Extending a lower bound as orbitals are added: two C–H σ bonds and one lone pair of thioacrolein with the three bonds at C2 each 16° out of plane

Thioacrolein (C₃H₄S, SMILES C=CC=S, with its heavy atoms numbered from the left), with the three bonds at C2 each 16° out of plane. Bond lengths in Å: C1–H5, C1–H6 1.08. We keep 6 electrons in 5 localized RHF/6-31G orbitals, and freeze the other 32. Filled in the mean field: 1 = σ(C1–H6), 2 = σ(C1–H5), 3 = p(S). Empty: 4 = σ*(C1–H5), 5 = σ*(C1–H6).

Let a_p and b_p remove an up and a down electron from orbital p, and E_pq = a_p†a_q + b_p†b_q. Then H = Σ h_pq E_pq + ½ Σ (pq|rs) (E_pq E_rs − δ_qr E_ps) is defined by these rounded integrals, with h_pq = h_qp and (pq|rs) = (qp|rs) = (rs|pq). Any others are set to zero. That can drop small repulsion integrals, apart from their mean field, which we add to h. With that and the rounding, this H is only a model of the active space. Energies are in millihartree.
h11 = −2489, h22 = −2470, h33 = −1322, h44 = −1559, h55 = −1579, h12 = −133, h13 = 2, h14 = −37, h15 = −198, h23 = −4, h24 = −209, h25 = −42, h34 = −6, h35 = 12, h45 = −45
(11|11) = 695, (11|22) = 410, (11|33) = 130, (11|44) = 413, (11|55) = 645, (22|22) = 696, (22|33) = 122, (22|44) = 647, (22|55) = 415, (33|33) = 463, (33|44) = 122, (33|55) = 130, (44|44) = 651, (44|55) = 418, (55|55) = 649
(12|12) = 17, (14|14) = 21, (15|15) = 159, (24|24) = 159, (25|25) = 21, (45|45) = 21
(11|12) = 17, (11|14) = −3, (11|15) = 4, (11|24) = 100, (11|25) = 30, (11|35) = −3, (11|45) = 3, (22|12) = 17, (22|13) = −2, (22|14) = 30, (22|15) = 100, (22|24) = 5, (22|25) = −2, (22|34) = 3, (22|35) = −4, (22|45) = 2, (33|12) = −3, (33|14) = −5, (33|15) = 5, (33|24) = 10, (33|25) = −2, (33|35) = 3, (33|45) = −4, (44|12) = 10, (44|13) = −2, (44|14) = 23, (44|15) = 103, (44|24) = −14, (44|25) = −5, (44|34) = 3, (44|35) = −4, (44|45) = −3, (55|12) = 10, (55|14) = −5, (55|15) = −13, (55|24) = 103, (55|25) = 23, (55|35) = −4, (55|45) = −3
(12|14) = 16, (12|15) = 11, (12|24) = 11, (12|25) = 16, (12|45) = 14, (14|15) = 5, (14|24) = −7, (14|25) = 13, (14|45) = 18, (15|24) = 41, (15|25) = −7, (15|45) = −10, (24|25) = 5, (24|45) = −10, (25|45) = 18

We have numbered the empty orbitals roughly in order of falling occupation, from a preliminary diagonalization of the whole active space. We begin with orbitals 1 to 4, dropping every term of H that has another, and then bring back orbital 5. H, E₀, the operators and the sums over orbitals always refer to the orbitals kept so far.

E₀ is the lowest energy of this finite-basis H for 6 electrons with total spin 0. ⟨H⟩ is linear in the moments γ_pq = ⟨E_pq⟩ and Γ(pq|rs) = ⟨E_pq E_rs⟩ − δ_qr γ_ps, the spin-free one- and two-electron reduced density matrices (RDMs). As H is real, we can take the state to be real, with γ_pq = γ_qp and Γ(pq|rs) = Γ(rs|pq) = Γ(qp|sr). Minimizing ⟨H⟩ over all values of the moments that meet a chosen set of necessary conditions is a semidefinite program, and gives a lower bound (the variational 2-RDM method, or bootstrap).

Our operators are the excitations E_pq, the triplet excitations M_pq = √6 b_p†a_q, the singlet pairs S_pq = b_q a_p + b_p a_q, the triplet pairs T_pq = √6 a_q a_p, the hole pairs S† and T†, and c_p = √2 a_p and c†. The square roots only clear fractions. Averaging a state over all directions of its spin leaves γ and Γ unchanged, so we always do so, for trial states too. Then γ and Γ determine the averages of our operators' products. Normal ordering gives
⟨E_pq†E_rs⟩ = δ_pr γ_qs + Γ(qp|rs)
⟨S_pq†S_rs⟩ = Γ(pr|qs) + Γ(ps|qr)
For holes, add 2δ_pq w_rs + 2δ_rs w_pq − δ_ps w_rq − δ_rq w_ps to each Γ(pq|rs), where w = δ − γ.

The N-representability conditions that we impose are:
- Sum rules, two for the number of electrons and one for the total spin: Σ γ_pp = 6, Σ_r Γ(pq|rr) = 5γ_pq and Σ_r Γ(pr|rq) = −γ_pq.
- Box bounds: 0 ≤ γ_pp ≤ 2, 0 ≤ Γ(pp|qq) ≤ 4, and any other γ is within ±1 and Γ within ±2.
- ⟨A†A⟩ ≥ 0 for each single operator A above.
- The square O†O has ⟨O†O⟩ ≥ 0 for every real combination O of the operators in a chosen basis, so that their moment matrix ⟨A†B⟩ is positive semidefinite. It has a block for each type of operator, and the constant 1 counts as type E. Complete blocks give the P (S, T), Q (S†, T†) and G (E, M) conditions. With only two holes, as at the start, Q alone would already be exact.

This H is small enough to diagonalize, so we do that first. To make a trial state, we take the main kets of the exact lowest state, and optimize and round their amplitudes. This trial state, which we don't normalize, gives an upper bound. In its kets, pq creates the singlet pair a_p†b_q† + a_q†b_p†, and pp creates a_p†b_p†.
ψ = 500|11 22 33⟩ − 45|11 33 44⟩ − 4|12 33 44⟩ − 4|22 33 44⟩
Its energy is U ≈ −8108.514, and its correlation energy, counted from its first ket, is 14.5. The orbitals hold 2.00, 1.98, 2.00 and 0.02 electrons. By the gap we mean U minus the lower bound, and by a gain or loss a rise or fall of the lower bound. We also solve with complete blocks beforehand, and use that bound and E₀ to judge our progress and decide when to stop.

We start with an empty basis. The bound is then −9910.

At each step we look for single operators or small groups that would rule out the current minimizer, and shortlist them, mainly by cheap estimates that use ψ. We try each candidate by solving again, and keep the one that raises the bound most per operator. Those that we show or work through are picked afterwards: the winner, and a sample that favours large gains and violations. Choices are made before rounding, and ties or very near ties are broken arbitrarily. Gains, losses and computed bounds follow from the rounded gaps, so a very small gain or loss shows as zero. Moments, matrix entries, weights and other diagnostics are each rounded from unrounded values, so they can disagree in the last digits, or show as zero when small. Numbers are computed in floating point unless they are called proved. Proved bounds are rounded outwards, and the windows between them come from the printed numbers, as do percentages. By the minimizer we mean the optimal moments, taken near their analytic centre if they aren't unique.

In tables, O combines the new operators, and perhaps some already in the basis, so that its square has a negative average at the minimizer.

Steps 1 to 12, showing only what we keep:
step | gap | add | O | ⟨O†O⟩ | in ψ | gain
1 | 1801 | M12, M14 | M12 − M14 | −16 | <0.1 | 554
2 | 1247 | M42 | M12 − 0.6 M42 | −5.0 | 2.1 | 158
3 | 1089 | M24 | M12 − M24 | −12 | <0.1 | 386
4 | 703 | M44 | M14 − M44 | −12 | <0.1 | 159
5 | 544 | M21 | M14 − M21 | −12 | <0.1 | 164
6 | 380 | M11 | M11 + M24 | −6.0 | 0.05 | 164
7 | 215.9 | M22 | M12 − M22 | −12 | <0.1 | 125.7
8 | 90.2 | M41 | M14 − 0.6 M41 | −5.1 | 2.1 | 41.5
9 | 48.7 | M34 | M34 − M44 | −12 | 0 | 18.0
10 | 30.7 | M23 | M21 + M23 | −8.9 | 0.10 | 17.8
11 | 12.89 | M32 | M12 + M32 | −6.0 | <0.01 | 12.30
12 | 0.587 | M31 | M31 + M32 | −0.021 | 0 | 0.471

With 13 operators added, the gap is 0.116. We stop here, and accept this gap against the 0.014 that complete blocks would leave. We try removing each operator in turn, but drop none.

The sum-of-squares certificate for the conditions that we chose, rounded to rational numbers and verified in exact arithmetic, proves E₀ ≥ −8108.631.

With the trial state, we have proved −8108.631 ≤ E₀ ≤ −8108.514, a window of 0.117, or 0.81% of ψ's correlation energy. Our earlier diagonalization gave E₀ ≈ −8108.528, so the lower bound is off by 0.103 and the upper by 0.014.

Now bring back orbital 5, σ*(C1–H6). That can lower E₀, so the last lower bound need not hold.

As before, we first diagonalize H, solve with complete blocks, and make a trial state:
ψ = 500|11 22 33⟩ − 44|11 33 44⟩ − 44|22 33 55⟩ − 9|15 24 33⟩ − 5|14 25 33⟩ − 4|11 33 55⟩ − 4|12 33 44⟩ − 4|12 33 55⟩ − 4|22 33 44⟩ + 4|33 44 55⟩
Its energy is U ≈ −8124.873, and its correlation energy, counted from its first ket, is 31. The orbitals hold 1.98, 1.98, 2.00, 0.02 and 0.02 electrons.

With the basis that we have, the bound is −11371.

The dual solution is a certificate: it writes ⟨H⟩ as the bound plus nonnegative terms, such as weighted squares. A term's slack is its value in ψ, so the slacks add up to the gap and show where the bound, or ψ, falls short. In a tight certificate, an operator's square can therefore have a large weight only if the operator nearly annihilates ψ. A certificate's split into squares isn't unique, so squares that we quote in different places can come from different splits.

No operator in the basis acts on the new orbital yet. So for as long as box bounds account for over 30% of the gap, we try whole classes of operators that do, and keep the class that gains most per operator if it closes at least a fifth of the gap. The gap is 3246.
Terms with most slack, taking at most one from each block: 159(2 + Γ(15|15)) has 290; 127(2 + Γ(15|44)) has 254.
The off-diagonal moments that lower the minimizer's energy most, relative to ψ, are Γ(15|44) = −2 (0.00 in ψ; coefficient 206 in ⟨H⟩, counting every term with this moment), Γ(15|22) = −2 (0.00 in ψ; coefficient 200 in ⟨H⟩) and Γ(15|15) = −2 (−0.17 in ψ; coefficient 159 in ⟨H⟩).
add | gain
E15, E25, E35, E45 | 208
E15, E25, E35, E45, E51, E52, E53, E54, E55 | 1097
E51, E52, E53, E54 | 133
M15, M25, M35, M45 | 1925
M15, M25, M35, M45, M51, M52, M53, M54, M55 | 3216
M51, M52, M53, M54 | 1908
S15, S25, S35, S45, S55 | 517
S15†, S25†, S35†, S45†, S55† | 464
T15, T25, T35, T45 | 208
T15†, T25†, T35†, T45† | 170
We keep M15, M25, M35 and M45.

The gap is 1321.
Off the diagonal, the energy is lowered most by Γ(15|44) = −2 (0.00 in ψ; coefficient 206 in ⟨H⟩), Γ(15|22) = −1.96 (0.00 in ψ; coefficient 200 in ⟨H⟩) and Γ(15|15) = −2 (−0.17 in ψ; coefficient 159 in ⟨H⟩).
add | gain
E15, E25, E35, E45 | 205
E15, E25, E35, E45, E51, E52, E53, E54, E55 | 1104
E51, E52, E53, E54 | 128
M51, M52, M53, M54 | 1054
M51, M52, M53, M54, M55 | 1291
S15, S25, S35, S45, S55 | 719
S15†, S25†, S35†, S45†, S55† | 571
T15, T25, T35, T45 | 207
T15†, T25†, T35†, T45† | 167
We keep M51, M52, M53 and M54.

The gap is 266.5.
Off the diagonal, the energy is lowered most by Γ(24|55) = −1.00 (0.00 in ψ; coefficient 206 in ⟨H⟩), Γ(15|54) = 2 (0.00 in ψ; coefficient −20 in ⟨H⟩), Γ(15|24) = −0.45 (−0.05 in ψ; coefficient 82 in ⟨H⟩) and Γ(15|52) = 1.99 (0.00 in ψ; coefficient −14 in ⟨H⟩).
add | gain
E15, E25, E35, E45 | 204.1
E15, E25, E35, E45, E51, E52, E53, E54, E55 | 234.2
E51, E52, E53, E54 | 127.2
M55 | 236.8
S15, S25, S35, S45, S55 | 229.5
S15†, S25†, S35†, S45†, S55† | 174.9
T15, T25, T35, T45 | 205.0
T15†, T25†, T35†, T45† | 165.7
We keep M55, which flips the spin in σ*(C1–H6).

If a square averages to −v at the minimizer, forcing it up to zero should raise the bound by about kv²/2, where k is its stiffness. A new operator often gains more than that, since it allows other squares too. One extra solve gives the stiffness of every square: 1/k = gᵀ(∇²Φ)⁻¹g, where g is the gradient of that average with respect to the independent moments, and Φ = −μ Σ log det is the interior-point solver's barrier, summed over the blocks and scalar inequalities, at the central path's point with μ = gap/200.

Step 1. The gap is 29.66. We try 22 candidates, and show 12.
Terms with most slack: the square of M14 + 0.93 M25 − 0.42 M54 − 0.39 M45 + … with weight 50 has 11.
(a) The minimizer has Γ(14|25) = 0.295 (0.00 in ψ; coefficient 26 in ⟨H⟩), γ22 = 1.97, γ44 = 0.035, γ55 = 0.03, Γ(14|41) = −0.003, Γ(14|52) = 0.019, Γ(25|25) = −0.09 and Γ(25|52) = −0.003. For O = E14 − 0.6 E25 − 0.2 E52,
⟨O†O⟩ = [γ44 + Γ(14|41)] + 0.36[γ55 + Γ(25|52)] + 0.04[γ22 + Γ(25|52)] − 1.2Γ(14|52) − 0.4Γ(14|25) + 0.24Γ(25|25) = 0.032 + 0.010 + 0.079 − 0.023 − 0.118 − 0.022 = −0.042, against 0.077 in ψ.
Adding E14, E25 and E52 would give the enlarged matrix the lowest eigenvalue −0.030, whose eigenvector's square has stiffness 1500, which suggests a gain of 0.68. They gain 0.99.
(b) The minimizer has Γ(15|24) = −0.49 (−0.05 in ψ; coefficient 82 in ⟨H⟩). For A = E15, B = E24, C = E42 and D = E51,
⟨A†A⟩ = γ55 + Γ(15|51) = 0.03
⟨A†B⟩ = Γ(15|42) = −0.01, ⟨B†B⟩ = γ44 + Γ(24|42) = 0.03
⟨A†C⟩ = Γ(15|24) = −0.49, ⟨B†C⟩ = Γ(24|24) = −0.26, ⟨C†C⟩ = γ22 + Γ(24|42) = 1.97
⟨A†D⟩ = Γ(15|15) = −0.26, ⟨B†D⟩ = Γ(15|24) = −0.49, ⟨C†D⟩ = Γ(15|42) = −0.01, ⟨D†D⟩ = γ11 + Γ(15|51) = 1.97
So O = A + B + 0.3C + 0.3D has ⟨O†O⟩ = −0.51, against 0.14 in ψ.
Adding E15, E24, E42 and E51 would give eigenvalue −0.23 and stiffness 350, so we expect 9.3. They gain 14.94.
Gains from other candidates: E14, E25 and E41 → 1.00; E14, E25, E41 and E52 → 1.85; E14 and E52 → 0.27; E15, E24 and E42 → 10.00; E15, E24 and E51 → 10.01; E15 and E42 → 3.74; E24 and E51 → 3.73; S15 and S24 → 2.24; S15† and S24† → 2.25; T15† and T24† → 2.03.
We keep E15, E24, E42 and E51. To see why E24 and E42 go together, note that E24|11 33 44⟩ = E42|11 22 33⟩. These kets have amplitudes −44 and 500 in ψ, so they cancel in E24 + 0.088 E42. Its square averages to 0.0015 in ψ, against 0.017 for E24 alone. The new certificate has E42 in the square of E15 + 0.97 E24 + 0.15 E51 + 0.15 E42, with weight 90, and its cross terms with E42 supply 27 of the coefficient 82 of Γ(15|24) in ⟨H⟩.

Step 2. The gap is 14.72. We try 26 candidates, and show 3.
Slack in each block or other part of the certificate, leaving out any that rounds to zero: single operators 1.3, E 0.6, M 12.8.
Terms with most slack: the square of M21 − 0.82 M12 + 0.8 M45 − 0.74 M25 + … with weight 25 has 3.3.
(a) The minimizer has Γ(22|22) = 1.94 (1.98 in ψ) and Γ(24|24) = −0.25 (−0.17 in ψ; coefficient 159 in ⟨H⟩). For A = S22†, B = S44† and C = S55†,
⟨A†A⟩ = 4 − 4γ22 + 2Γ(22|22) = 0.020
⟨A†B⟩ = 2Γ(24|24) = −0.50, ⟨B†B⟩ = 4 − 4γ44 + 2Γ(44|44) = 3.89
⟨A†C⟩ = 2Γ(25|25) = −0.17, ⟨B†C⟩ = 2Γ(45|45) = 0.00, ⟨C†C⟩ = 4 − 4γ55 + 2Γ(55|55) = 3.89
So O = A + 0.1B + 0.04C has ⟨O†O⟩ = −0.048, against 0.0047 in ψ.
Adding S22†, S44† and S55† would give eigenvalue −0.050 and stiffness 2900, so we expect 3.6. They gain 4.72.
(b) The minimizer has Γ(22|22) = 1.942 (1.98 in ψ), Γ(24|24) = −0.25 (−0.17 in ψ; coefficient 159 in ⟨H⟩), γ22 = 1.966, γ44 = 0.03 and Γ(44|44) = 0.01. For O = S22† + 0.1 S44†,
⟨O†O⟩ = [4 − 4γ22 + 2Γ(22|22)] + 0.01[4 − 4γ44 + 2Γ(44|44)] + 0.4Γ(24|24) = 0.020 + 0.039 − 0.100 = −0.041, against 0.0008 in ψ.
Adding S22† and S44† would give eigenvalue −0.043 and stiffness 2500, so we expect 2.3. They gain 2.81.
Gains from other candidates: S11†, S44† and S55† → 4.64.
We keep S22†, S44† and S55†. Note that S22†|11 33 44⟩ = S44†|11 22 33⟩. These kets have amplitudes −44 and 500 in ψ, so they cancel in S22† + 0.088 S44†. Its square averages to 0.00026 in ψ, against 0.031 for S22† alone. The new certificate has S44† in the square of S22† + 0.11 S44† + 0.03 S55†, with weight 197, and its cross terms with S44† supply 87 of the coefficient 159 of Γ(24|24) in ⟨H⟩.

Step 3. The gap is 10.00. We try 39 candidates, and show 11.
Slack by part: single operators 1.2, E 0.6, M 7.6, S† 0.6.
Terms with most slack: the square of M22 + 0.72 M54 − 0.44 M45 + 0.31 M44 + … with weight 62 has 2.7; the square of S22† + 0.11 S44† + 0.03 S55† with weight 197 has 0.6.
(a) The minimizer has Γ(24|24) = −0.22 (−0.17 in ψ; coefficient 159 in ⟨H⟩), Γ(44|44) = 0.010 (0.016 in ψ), Γ(14|14) = −0.08 (−0.02 in ψ; coefficient 21 in ⟨H⟩), Γ(11|11) = 1.97, Γ(12|12) = −0.01 and Γ(22|22) = 1.97. For O = S44 + 0.1 S22 + 0.04 S11,
⟨O†O⟩ = 2Γ(44|44) + 0.02Γ(22|22) + 0.0032Γ(11|11) + 0.4Γ(24|24) + 0.16Γ(14|14) + 0.016Γ(12|12) = 0.020 + 0.039 + 0.006 − 0.088 − 0.013 + 0.000 = −0.036, against 0.0052 in ψ.
Adding S11, S22 and S44 would give eigenvalue −0.034 and stiffness 3500, so we expect 2.0. They gain 2.08.
(b) The minimizer has Γ(12|12) = −0.009 (0.003 in ψ; coefficient 17 in ⟨H⟩) and Γ(11|11) = 1.969 (1.982 in ψ). For A = S11†, B = S22†, C = S44† and D = S55†,
⟨A†A⟩ = 4 − 4γ11 + 2Γ(11|11) = 0.046
⟨A†B⟩ = 2Γ(12|12) = −0.017, ⟨B†B⟩ = 4 − 4γ22 + 2Γ(22|22) = 0.050
⟨A†C⟩ = 2Γ(14|14) = −0.16, ⟨B†C⟩ = 2Γ(24|24) = −0.43, ⟨C†C⟩ = 4 − 4γ44 + 2Γ(44|44) = 3.91
⟨A†D⟩ = 2Γ(15|15) = −0.43, ⟨B†D⟩ = 2Γ(25|25) = −0.10, ⟨C†D⟩ = 2Γ(45|45) = 0.00, ⟨D†D⟩ = 4 − 4γ55 + 2Γ(55|55) = 3.91
So O = A + 0.9B + 0.1C + 0.1D has ⟨O†O⟩ = −0.079, against 0.0008 in ψ.
Adding S11† would give eigenvalue −0.050 and stiffness 1000, so we expect 1.3. It gains 1.08.
Gains from other candidates: E12 → 0.02; E34 → 0.02; M13 → 0.03; S14† → 0.11; S15† → 0.36; S24† → 0.10; S35† → 0.01; S45† → 0.12; T15† and T24† → 0.52.
We keep S11†, which puts a singlet pair into σ(C1–H6). Note that S11†|22 33 55⟩ = S55†|11 22 33⟩. These kets have amplitudes −44 and 500 in ψ, so they cancel in S11† + 0.088 S55†. Its square averages to 0.00026 in ψ, against 0.031 for S11† alone. The new certificate has S11† in the square of S11† + 0.11 S55† + 0.1 S22† + 0.04 S44†, with weight 105, and its cross terms with S11† supply 46 of the coefficient 159 of Γ(15|15) in ⟨H⟩.

Step 4. The gap is 8.92. We try 39 candidates, and show 9.
add | lowest eigenvector of the enlarged matrix | eigenvalue −v | eigenvector's square in ψ | k | kv²/2 | gain
E11, E22, E44, E55 | 0.6 E55 − 0.6 E44 + 0.4 E11 − 0.4 E22 + … | −0.024 | 0.0028 | 8900 | 2.6 | 3.87
S11, S22, S44 | S44 + 0.1 S22 + 0.03 S11 | −0.030 | 0.0030 | 3000 | 1.4 | 1.61
S11, S22, S44, S55 | 0.7 S55 + 0.7 S44 + 0.09 S11 + 0.09 S22 | −0.049 | 0.0055 | 1900 | 2.3 | 2.26
S11, S55 | S55 + 0.1 S11 | −0.028 | 0.0020 | 2800 | 1.1 | 1.33
S22, S44 | S44 + 0.1 S22 | −0.028 | 0.0020 | 2900 | 1.1 | 1.30
S12† | 0.7 S22† + 0.6 S11† − 0.4 S12† + 0.1 S44† + … | −0.0021 | 0.0056 | 11000 | 0.02 | 0.13
S15† | 0.7 S15† + 0.6 S22† − 0.3 S11† + 0.05 S44† + … | −0.0028 | 0.0010 | 4900 | 0.02 | 0.11
S15†, S24† | 0.7 S24† + 0.7 S15† + 0.1 S22† + 0.07 S11† + … | −0.0089 | 0.00090 | 6700 | 0.27 | 0.53
S45† | 0.8 S11† + 0.6 S22† + 0.1 S55† + 0.03 S45† + … | −0.0021 | 0.0075 | 36000 | 0.08 | 0.16
We keep E11, E22, E44 and E55. The sum E11 + E55 counts the electrons in σ(C1–H6) and σ*(C1–H6) together, and that number fluctuates much less than its parts: its variance is 0.00076 in ψ, against 0.032 for E11 alone. The new certificate has E11 in the square of E44 − E11 + E22 − E55 − 0.22 E24 − 0.014 E42 + …, with weight 119, and its cross terms with E11 supply 56 of the coefficient 200 of Γ(11|24) in ⟨H⟩.

Step 5. The gap is 5.05. We try 36 candidates, and show 10.
Slack by part: E 0.8, M 3.8, S† 0.5.
Off the diagonal, the energy is lowered most by Γ(24|24) = −0.187 (−0.174 in ψ; coefficient 159 in ⟨H⟩), Γ(15|24) = −0.075 (−0.052 in ψ; coefficient 82 in ⟨H⟩) and Γ(15|15) = −0.186 (−0.174 in ψ; coefficient 159 in ⟨H⟩).
add | eigenvector | −v | in ψ | k | kv²/2 | gain
E12, E21 | 0.5 E21 − 0.5 E12 + 0.4 E11 − 0.4 E22 + … | −0.0039 | 0.0047 | 92000 | 0.70 | 0.80
E12, E54 | 0.7 E12 + 0.7 E54 − 0.2 E55 − 0.1 E11 + … | −0.011 | 0.0066 | 9900 | 0.60 | 0.86
E21, E45 | 0.7 E21 + 0.7 E45 − 0.2 E44 − 0.2 E22 + … | −0.011 | 0.0064 | 9400 | 0.57 | 0.88
E21, E45, E54 | 0.7 E21 + 0.6 E45 + 0.3 E54 − 0.2 E44 + … | −0.013 | 0.0082 | 5300 | 0.45 | 1.09
E35 | 0.7 E35 + 0.3 E11 − 0.3 E22 − 0.3 E44 + … | −0.0016 | 0.00044 | 850 | <0.01 | 0.00
E41 | 0.8 E24 − 0.6 E15 − 0.07 E44 − 0.022 E41 + … | −0.0010 | 0.00073 | 260000 | 0.13 | 0.23
E52 | 0.8 E15 − 0.6 E24 + 0.2 E44 − 0.022 E52 + … | −0.00091 | 0.00073 | 310000 | 0.13 | 0.24
S12†, S45† | 0.7 S12† + 0.5 S11† + 0.4 S22† + 0.07 S45† + … | −0.0039 | 0.0062 | 30000 | 0.23 | 0.37
S15† | 0.7 S15† + 0.7 S22† + 0.2 S11† + 0.07 S44† + … | −0.0018 | 0.0027 | 7200 | 0.01 | 0.04
S45† | 0.7 S11† + 0.7 S22† + 0.09 S55† + 0.04 S45† + … | −0.0026 | 0.0070 | 38000 | 0.13 | 0.19
We keep E21 and E45. Since E21 puts an electron into the nearly full σ(C1–H5), it nearly annihilates ψ, and its square averages to only 0.017 there. The new certificate has E21 in the square of E21 + 0.97 E45 − 0.47 E24 − 0.26 E44 + …, with weight 59, and its cross terms with E21 supply −56 of the coefficient −74 of γ14 in ⟨H⟩.

With 23 operators added, the gap is 4.17. We stop here to keep the program small. We try removing each operator in turn, and drop M53, which adds little. The gap is then 4.18.

The sum-of-squares certificate for the conditions that we chose, rounded to rational numbers and verified in exact arithmetic, proves E₀ ≥ −8129.05. These are some of its main squares:
weight | operator | slack
332 | E24 + 0.22 E15 + 0.1 E42 − 0.1 E45 + … | 0.20
286 | E15 + 0.19 E44 + 0.16 E22 − 0.16 E11 + … | 0.13
137 | S11† + 0.1 S55† + 0.05 S22† + 0.03 S44† | 0.21
99 | E44 + 0.94 E22 − 0.94 E11 − 0.89 E55 + … | 0.25
80 | M24 + 0.25 M44 + 0.2 M15 − 0.13 M21 + … | 0.32
Since E24 puts an electron into the nearly full σ(C1–H5), it nearly annihilates ψ, and its square averages to only 0.017 there.

With the trial state, we have proved −8129.05 ≤ E₀ ≤ −8124.87, a window of 4.18, or 13% of ψ's correlation energy. Our earlier diagonalization gave E₀ ≈ −8125.03, so the lower bound is off by 4.02 and the upper by 0.16.

Here is a summary, with the gaps that complete blocks would leave, alone and with the T1 and T2 conditions (⟨O†O + OO†⟩ ≥ 0 for every cubic O):
orbitals | operators kept | gap | with P, Q and G | with T1 and T2 too
4 | 13 | 0.116 | 0.014 | 0.014
5 | 35 | 4.18 | 0.922 | 0.160